14 s and d bosons between the U(5), O(6) and SU(3) limits: the lowest L = 2 level

In the interacting boson model of a nucleus, 14 bosons occupy one s and five d states. With n_d the number of d bosons, d̃_m = (−1)^m d_(−m) and T_k = [d† × d̃] coupled to rank k,
H = 110 n_d − Q·Q + n_d², Q = d†s + s†d̃ − 0.4 (√7/2) T₂,
in units of the quadrupole strength. Bound E, the lowest energy with angular momentum L = 2.

After allowing for any numerical error, bounds are rounded outwards (lower ones down, upper ones up), and gaps come from the printed numbers. In the pair matrices, diagonal elements are rounded down, and the others away from zero.

Q = 0.6 Q′ + 0.4 Q″ mixes generators of O(6) and SU(3), so Q·Q = 0.6 Q′·Q′ + 0.4 Q″·Q″ − 0.42 T₂·T₂. In the labels σ of O(6) and τ of O(5), Q′·Q′ = σ(σ + 4) − τ(τ + 3), while Q″·Q″ = C/2 − 3L(L + 1)/8 with the SU(3) Casimir C = λ² + μ² + λμ + 3λ + 3μ, and T₂·T₂ = [4n_d(n_d + 5) − 4τ(τ + 3) + L(L + 1)]/14. So at L = 2, H = f − 0.6 σ(σ + 4) − 0.2 C, with f = 110.6 n_d + 1.12 n_d² + 0.48 τ(τ + 3) + 1.08, and E is at least the sum of the parts' minima. This L allows τ = 1, 2, 4, 5, 7, … with n_d = τ, τ + 2, …, and f is least at n_d = 1, τ = 1. With σ ≤ 14 and C ≤ 28·31 (at λ = 28, μ = 0), E ≥ 114.72 − 151.2 − 173.6 ≥ −210.08. The first two parts both conserve τ, and together are tridiagonal in n_d, since σ(σ + 4) = 14·18 − P†P with P = d̃·d̃ − s². At τ = 1 the diagonal is (57.12, 268.08, 497.6, 745.68, 1012.32, 1297.52, 1601.28) and the off-diagonal −0.6·(√2184, √3960, √4752, √4368, √3000, √1224), with no eigenvalue below 53.40. Next, τ = 2 has none below 155.68, τ = 4 none below 374.12 and τ = 5 none below 490.15, nor do the remaining τ. So E ≥ 53.40 − 173.6 ≥ −120.20.

H is also a sum over 91 pairs, once one-body terms are shared among 13 partners. On the pair states (s², d²) of spin 0, (sd, d²) of spin 2 and d² of spin 4, the pair Hamiltonian, rounded so that its lowest eigenvalues can only fall, is [−0.7693, −4.4722; −4.4722, 18.32], [6.0553, 1.4967; 1.4967, 19] and 18.72, with lowest eigenvalues ≥ −1.7651, 5.8845 and 18.72. So E ≥ 91·(−1.7651) ≥ −160.63. Fixing ⟨L·L⟩ = 6 gives −97.68. That optimum is no state, since its unrounded moments give ⟨|d†s − s†d̃|²⟩ ≈ −11 and ⟨T₃·T₃⟩ ≈ −1.6.

Squares of one-body operators can't be negative, so they can be subtracted from H first, as can any multiple of L·L − 6, which vanishes in this sector. The best choice, rounded, is O₁†·O₁ + 2.1 (L·L − 6), with O₁ = −0.3 d†s + 2.3 s†d̃ + 0.1 (√7/2) T₂. The pair matrices become [−0.7, −1.3864; −1.3864, 40.8684], [−0.5983, 1.1225; 1.1225, 28.9909] and −0.7066, with lowest eigenvalues ≥ −0.7462, −0.6409 and −0.7066. So E ≥ 91·(−0.7462) ≥ −67.91. Unrounded, the bound is −67.45. Reoptimized, it falls to −85.20 without the squares of rank 2, while any other one kind can be left out to these digits.

The lowest L = 2 states of the three symmetry limits, and diagonalization (564 states), give upper bounds. The relaxations' moments are uncertified.
source | bound on E | ⟨n_d⟩ | ⟨n_d²⟩ | ⟨Q·Q⟩
U(5) vibrator | ≤ 18.73 | 1.00 | 1.00 | 92.28
O(6) γ-soft rotor | ≤ 470.58 | 6.20 | 42.23 | 253.66
SU(3) rotor | ≤ 792.54 | 9.02 | 84.75 | 284.93
diagonalization | ≤ 7.05 | 1.12 | 1.49 | 117.80
with squares (30 ms) | ≥ −67.45 | 0.21 | 1.68 | 92.00
pairs and L·L (20 ms) | ≥ −97.68 | 0.41 | 5.79 | 149.00
So −67.45 ≤ E ≤ 7.05, with the lower bound from the unrounded squares, which aren't printed. Relative to the quadrupole energy 117.80, the gaps are 184% for the separate Casimirs, 108% for the tridiagonal bound, 89% for pairs with ⟨L·L⟩ fixed and 63% with squares. Those last two fix only the mean of L·L, and mixing 3/406 of the true L = 28 level into the L = 0 one meets that at the energy (3/406)·1703.52 + (403/406)·(−79.96) ≈ −66.78, which no positivity condition could exclude.

Two lower bounds and the upper bound, for even L up to 8:
L | tridiagonal | with squares | E ≤
0 | −218.85 | −80.04 | −79.96
2 | −120.20 | −67.45 | 7.05
4 | −15.40 | −38.00 | 100.59
6 | 95.50 | 8.29 | 200.59
8 | 212.40 | 71.44 | 306.97
E(2) − E(0) lies between 12.51 and 87.09, and the ratio [E(4) − E(0)]/[E(2) − E(0)] between 0.74 and 14.44.